A ground-state bootstrap for a spin-½ chain of period two with XXX, XZ, YY, XX and X terms

Each cell n ∈ ℤ has two spins ½, with Pauli matrices (Xₙ, Yₙ, Zₙ) and (X′ₙ, Y′ₙ, Z′ₙ), and

H = Σₙ [−X′ₙXₙ₊₁X′ₙ₊₁ − X′ₙZₙ₊₁ − 0.25 Y′ₙYₙ₊₁ − XₙX′ₙ − 1.5 X′ₙ].

Without a trial state, bound ⟨X′ₙZₙ₊₁⟩ and the energy per cell, e, in every translation-invariant ground state.

Bounds are rounded outwards (lower ones down, upper ones up). Widths and percentages come from the printed bounds.

A ground state is stationary and no local operator A can lower its energy, so ⟨[H, A]⟩ = 0 and ⟨A†[H, A]⟩ ≥ 0. For example,

[H, Xₙ] = 2i(−X′ₙ₋₁Yₙ + 0.25Y′ₙ₋₁Zₙ),
[H, Zₙ] = 2i(−0.25Y′ₙ₋₁Xₙ + YₙX′ₙ + X′ₙ₋₁YₙX′ₙ),
[H, X′ₙ] = 2i(0.25Z′ₙYₙ₊₁),
[H, Z′ₙ] = 2i(1.5Y′ₙ + XₙY′ₙ − 0.25X′ₙYₙ₊₁ + Y′ₙZₙ₊₁ + X′ₙ₋₁XₙY′ₙ + Y′ₙXₙ₊₁X′ₙ₊₁).

A semidefinite program over locally translation-invariant density matrices on four spins (ordered 1, 1′, 2, …) gives only ⟨X′ₙZₙ₊₁⟩ ≥ −1. Each line adds one equation, or the real part of one inequality, rescaled and with its strings translated to the origin. It was picked for its gain and brevity, from up to 12 violated ones tried at that step. Its value at the previous optimum and the program's new bound follow.
- A = X₁: ⟨4X′₁Z₂ + Y′₁Y₂⟩ ≥ 0 (was −4.00), and now ⟨X′ₙZₙ₊₁⟩ ≥ −0.251.
- A = Y₁: ⟨X₁X′₁ + X′₁Z₂ + X′₁X₂X′₂⟩ ≥ 0 (was −0.25), and still ⟨X′ₙZₙ₊₁⟩ ≥ −0.251.
- A = Y₁X′₁: ⟨4Z₁ + 4X′₁Z₂ − Y₁Z′₁Y₂ − 4X′₁X₂X′₂⟩ = 0 (was −3.13), and now ⟨X′ₙZₙ₊₁⟩ ≥ −0.237.
- A = Y′₁ + iZ′₁: ⟨8X₁ + 8Z₁ − 12X′₁ + 8X′₁X₂ − 8X′₁Z₂ − Y′₁Y₂ − 16X′₁X₂X′₂⟩ ≤ −12 (was 3.33), and now ⟨X′ₙZₙ₊₁⟩ ≥ −0.176.

Starting afresh from ⟨X′ₙZₙ₊₁⟩ ≤ 1:
- A = Y₁X′₁: ⟨4Z₁ + 4X′₁Z₂ − Y₁Z′₁Y₂ − 4X′₁X₂X′₂⟩ = 0 (was 4.00), and still ⟨X′ₙZₙ₊₁⟩ ≤ 1.
- A = Y′₁ + iZ′₁: ⟨8X₁ + 8Z₁ − 12X′₁ + 8X′₁X₂ − 8X′₁Z₂ − Y′₁Y₂ − 16X′₁X₂X′₂⟩ ≤ −12 (was −4.19), and now ⟨X′ₙZₙ₊₁⟩ ≤ 0.955.
- A = X′₁Y₂: ⟨4X₁ + Z′₁ − 4Z₁X′₁ − 4X′₁Z₂X′₂⟩ = 0 (was 1.30), and now ⟨X′ₙZₙ₊₁⟩ ≤ 0.944.
- A = Y₁Z′₁: ⟨6Y₁Y′₁ − Y₁X′₁Y₂ + 4Y₁Y′₁Z₂ + 4X′₁X₂Z′₂ + 4Y₁Y′₁X₂X′₂⟩ = 0 (was 0.92), and now ⟨X′ₙZₙ₊₁⟩ ≤ 0.942.

Starting afresh from e ≤ 2.529:
- A = X₁ − iY₁: ⟨8X′₁ + 4X₁X′₁ + 8X′₁Z₂ + Y′₁Y₂ + 4X′₁X₂X′₂⟩ ≥ 0 (was −16.04), and now e ≤ 0.591.
- A = 2X′₁ + iY′₁: ⟨3X′₁ + 2X₁X′₁ + 2X′₁Z₂ + 2Y′₁Y₂ + 4X′₁X₂X′₂⟩ ≥ 0 (was −3.80), and now e ≤ 0.466.
- A = Y′₁ + 2iZ′₁: ⟨8X₁ + 8Z₁ − 15X′₁ − 2X₁X′₁ + 8X′₁X₂ − 10X′₁Z₂ − 2Y′₁Y₂ − 20X′₁X₂X′₂⟩ ≤ −12 (was −7.67), and now e ≤ 0.406.

The state may be averaged over complex conjugation and over the Pauli strings that commute with H, which settles many equations. With the remaining ones that fit the window (for single strings A within it), and the inequalities of all A on k adjacent spins, the bounds are as follows. Widths are those of e, relative to the estimate |e| ≈ 3.7442 from the trial state below.

spins | k | equations | ⟨X′ₙZₙ₊₁⟩ | e | width / |e| | time
4 | 1 | 7 | −0.025 to 0.927 | −3.7443 to −0.090 | 98% | 0.1 s
5 | 2 | 30 | 0.44922 to 0.44941 | −3.7443 to −3.7422 | 0.056% | 2 s

A matrix-product state of bond dimension 8 has ⟨X′ₙZₙ₊₁⟩ = 0.4494 and proves e ≤ −3.7442. On five spins:

conditions | ⟨X′ₙZₙ₊₁⟩
equations only | −0.997 to 0.962
equations, k = 1 | 0.014 to 0.868
equations, k = 2 | 0.44922 to 0.44941
e ≤ −3.7442 only | 0.4485 to 0.4503
equations, k = 2, e ≤ −3.7442 | 0.44940 to 0.44941

Without a trial state, the best bounds are 0.44922 ≤ ⟨X′ₙZₙ₊₁⟩ ≤ 0.44941 and −3.7443 ≤ e ≤ −3.7422. They come from the first table's row for five spins. The programs' certificates are not printed.